Weighted cluster bounds for the extended Hubbard model on a two-dimensional net with triangles, hexagons and three sites per cell at n = 1

Spin-½ electrons move on an infinite two-dimensional lattice with sites A, B and C in each cell. Each cell's bonds, with the far end's cell offset in brackets, are of five types:
  α: A–B, B–C(0,1)
  β: A–C
  γ: B–C, B–A(0,1)
  δ: A–C(0,1)
  ζ: B–B(1,1)
Coordination numbers are 4 for A and C, and 6 for B.

  H = Σ_bonds [−t T_ij + V q_i q_j] + Σ_sites (U/2) q_i²,

with T_ij = Σ_σ (c†_iσ c_jσ + h.c.) and q_i = n_i − 1. Here t = 1, V = 2 and U = 4. There is n = 1 electron per site, and e is the ground-state energy per site. How well do clusters of 2 to 8 sites bound e from below?

Bounds are rounded outwards (lower ones down, upper ones up), and levels are rounded down unless marked “about”. Unless stated otherwise, gaps and percentages come from the printed numbers.

Single bonds. Sharing each site's terms equally among its bonds writes H as a sum of two-site operators h.
  α, 2 per cell (1 = A, 2 = B): h = −T_12 + 2 q_1 q_2 + 0.5 q_1² + (1/3) q_2². With N = 0 to 4 electrons the lowest levels are 17/6, 5/12 − (1/12)√145 ≥ −0.5868, −8/3, 5/12 − (1/12)√145 ≥ −0.5868 and 17/6.
  β, 1 per cell (1 = A, 2 = C): h = −T_12 + 2 q_1 q_2 + 0.5(q_1² + q_2²). The levels are 3, −0.5, −0.5 − 0.5√17 ≥ −2.5616, −0.5 and 3.
  γ, 2 per cell (1 = B, 2 = C): h = −T_12 + 2 q_1 q_2 + (1/3) q_1² + 0.5 q_2². The levels are 17/6, 5/12 − (1/12)√145 ≥ −0.5868, −8/3, 5/12 − (1/12)√145 ≥ −0.5868 and 17/6.
  δ, 1 per cell (1 = A, 2 = C): the same h as β.
  ζ, 1 per cell (1 = B, 2 = B): h = −T_12 + 2 q_1 q_2 + (1/3)(q_1² + q_2²). The levels are 8/3, −2/3, −2/3 − (2/3)√10 ≥ −2.7749, −2/3 and 8/3.
The minima add, so e ≥ [2 × (−2.6667) − 2.5616 + 2 × (−2.6667) − 2.5616 − 2.7749]/3 = −6.1883.

Upper bounds come from trial states. Uncorrelated sites, filled at random so as to minimize just the on-site terms, have energy 0. A Hartree–Fock state in a doubled cell (local spins up to 0.24, a net spin of 0.09 per site, densities that differ by up to 1.62 on equivalent sites) gives e ≤ −1.2769. Separate strips holding 13/14 of the bonds, in matrix-product states of bond dimension 50, give e ≤ −1.2135. A gap is the distance from a lower bound to −1.2769, relative to the energy 1.2769 gained over the uncorrelated sites.

Anderson's clusters. Averaging a ground state over the lattice's symmetries keeps its energy and gives equivalent terms equal means. The equivalent sites are A ~ C. So if a cluster operator h has the same total coefficient, for each type of term, as one cell of H − μ Σ q_i, then 3e = ⟨h⟩, which is at least the lowest level λ of h over all sectors of particle number and Sᶻ. Each bound has its own best μ, and a cluster's means refer to a mixture of the lowest states of h with the right density. Several clusters (I, II, …) may share h, and then their λ add. In equal sharing, each of them counts once for every symmetric copy that it has per cell. The table gives the lower bound on e when each total is shared equally, and when the shares are optimized. Sites are named by position, so B10 is site B of cell (1,0).
row | sites | shape | bonds | largest sector | equal weights | optimized | gap | seconds
(a) | A00 B00 C00; A00 B00 C01; A00 B00 B11 | triangle; triangle; path | 1α 1β 1γ; 2α 1δ; 1α 1ζ | 9 | −3.8374 | −3.2143 | 152% | 0.1
(b) | A00 B00 C00 C01; A00 B00 C01 B11 | two triangles; triangle, one dangling site | 2α 1β 1γ 1δ; 2α 1δ 1ζ | 36 | −3.3073 | −3.0438 | 138% | 0.3
(c) | A00 B00 C00 C01 B11 | two triangles, one dangling site | 2α 1β 1γ 1δ 1ζ | 100 | −2.4903 | −2.3019 | 80% | 0.1
(d) | A00 B00 C00 A01 C01 B11 | three triangles, one dangling site | 2α 2β 2γ 1δ 1ζ | 400 | −1.9384 | −1.9217 | 50% | 0.2
(e) | A00 B00 A01 B01 C01 B11 | three triangles, one dangling site | 3α 1β 2γ 1δ 1ζ | 400 | −2.2333 | −2.0296 | 59% | 0.4
(f) | A00 B00 C00 A01 B01 C01 B11 | four triangles, one dangling site | 3α 2β 3γ 1δ 1ζ | 1225 | −2.2347 | −1.8491 | 45% | 1
(g) | A00 B00 A01 B01 C01 C02 B11 | four triangles, one dangling site | 4α 1β 2γ 2δ 1ζ | 1225 | −2.2954 | −1.9861 | 56% | 2
(h) | B00 A01 B01 C01 A02 B02 C02 B12 | five triangles, one dangling site | 4α 2β 4γ 1δ 1ζ | 4900 | −2.3211 | −1.8225 | 43% | 8
(i) | B00 B10 A11 B11 C11 A12 C12 B22 | four triangles, two dangling sites | 3α 2β 3γ 1δ 2ζ | 4900 | −2.0878 | −1.6993 | 33% | 10
With equal weights (f), (g), (h) and (i) each lose to some smaller cluster. Optimized, (d) with 6 sites beats every equal-weight row. At equal size, optimized (i) beats (h) despite having fewer bonds.

Number the sites as listed, from 1. Row (c) has bonds α 12 24, β 13, γ 23, δ 14, ζ 25. Its optimized weights, at μ = 0.29, round to
  h = −0.58 T_12 − 1.42 T_24 − T_13 − 2 T_23 − T_14 − T_25 + 0.95 q_1² + 2.22 q_3² + 0.83 q_4² + 1.41 q_2² + 0.59 q_5² + 3.19 q_1 q_2 + 0.81 q_2 q_4 + 2 q_1 q_3 + 4 q_2 q_3 + 2 q_1 q_4 + 2 q_2 q_5 − 0.34 q_1 − 0.14 q_3 − 0.1 q_4 − 0.35 q_2 + 0.06 q_5.
With 0, 1, 2, … electrons the lowest levels are about 20.87, 7.68, −2.55, −5.61, −6.902, −6.903, −6.912, −5.57, −2.54, 6.80, 19.13. The proved minimum gives e ≥ −6.9118/3 ≥ −2.3040. A separate certificate, not shown, has less rounded coefficients, and its own minimum over all particle numbers gives −2.3019.

Row (d) has bonds α 12 25, β 13 45, γ 23 24, δ 15, ζ 26. In its certificate, at μ = 0.038, h is the sum over rows of the coefficient times the average of the operators.
operators | equal share | mean at equal shares (uncertified) | optimized coefficient, rounded
q_i² on A and C, total 4:
  q_1², q_5² | 1/2 | 0.52 | 2.028
  q_3², q_4² | 1/2 | 0.30 | 1.972
q_i² on B, total 2:
  q_2² | 1/2 | 0.54 | 1.097
  q_6² | 1/2 | 0.30 | 0.903
q_i on A and C, total −0.076:
  q_1, q_5 | 1/2 | −0.05 | −0.092
  q_3, q_4 | 1/2 | 0.11 | 0.016
q_i on B, total −0.038:
  q_2 | 1/2 | −0.16 | −0.203
  q_6 | 1/2 | 0.04 | 0.165
The terms that leave no choice add −2(T_12 + T_25)/2 − (T_13 + T_45)/2 − 2(T_23 + T_24)/2 − T_15 − T_26 + 4(q_1 q_2 + q_2 q_5)/2 + 2(q_1 q_3 + q_4 q_5)/2 + 4(q_2 q_3 + q_2 q_4)/2 + 2 q_1 q_5 + 2 q_2 q_6.
The levels are about 20.11, 8.01, −1.96, −4.78, −5.765, −5.765, −5.759, −5.765, −5.765, −4.28, −1.05, 8.34, 19.89. The proved minimum gives e ≥ −5.7652/3 ≥ −1.9218. A separate certificate with less rounded coefficients gives −1.9217. Equal weights let ⟨q_2²⟩ exceed ⟨q_6²⟩ by 0.24, and the optimum brings both to about 0.65.

Reweighting (d) gains 0.0167, or 2.5% of its gap at equal weights. By the unrounded bounds of separate runs, reweighting only q_i gives 90% of that gain and only q_i² gives 35%.

The gap 0.6448 of (d) splits among the terms of H by the difference of their uncertified means:
term | coefficient per site | mean in the bound | in the best trial state | part of the gap
T_ij on α bonds | −2/3 | 0.35361 | 0.40127 | −0.0318
T_ij on β bonds | −1/3 | 0.52022 | 0.76820 | −0.0827
T_ij on γ bonds | −2/3 | 0.78969 | 0.44058 | 0.2327
T_ij on δ bonds | −1/3 | 1.61113 | 0.82732 | 0.2613
T_ij on ζ bonds | −1/3 | 1.12545 | 0.39837 | 0.2424
q_i² on A and C | 4/3 | 0.54329 | 0.51230 | −0.0413
q_i² on B | 2/3 | 0.65169 | 0.82532 | 0.1158
q_i q_j on α bonds | 4/3 | −0.03823 | −0.33709 | −0.3985
q_i q_j on β bonds | 2/3 | −0.13280 | 0.05822 | 0.1273
q_i q_j on γ bonds | 4/3 | −0.35603 | −0.33322 | 0.0304
q_i q_j on δ bonds | 2/3 | −0.43533 | 0.03319 | 0.3123
q_i q_j on ζ bonds | 2/3 | −0.49241 | −0.67741 | −0.1233
These approximate parts add up to 0.6446.

Result: −1.6993 ≤ e ≤ −1.2769, a gap of 33%. The lower bound comes from row (i), by a separate certificate that is not shown.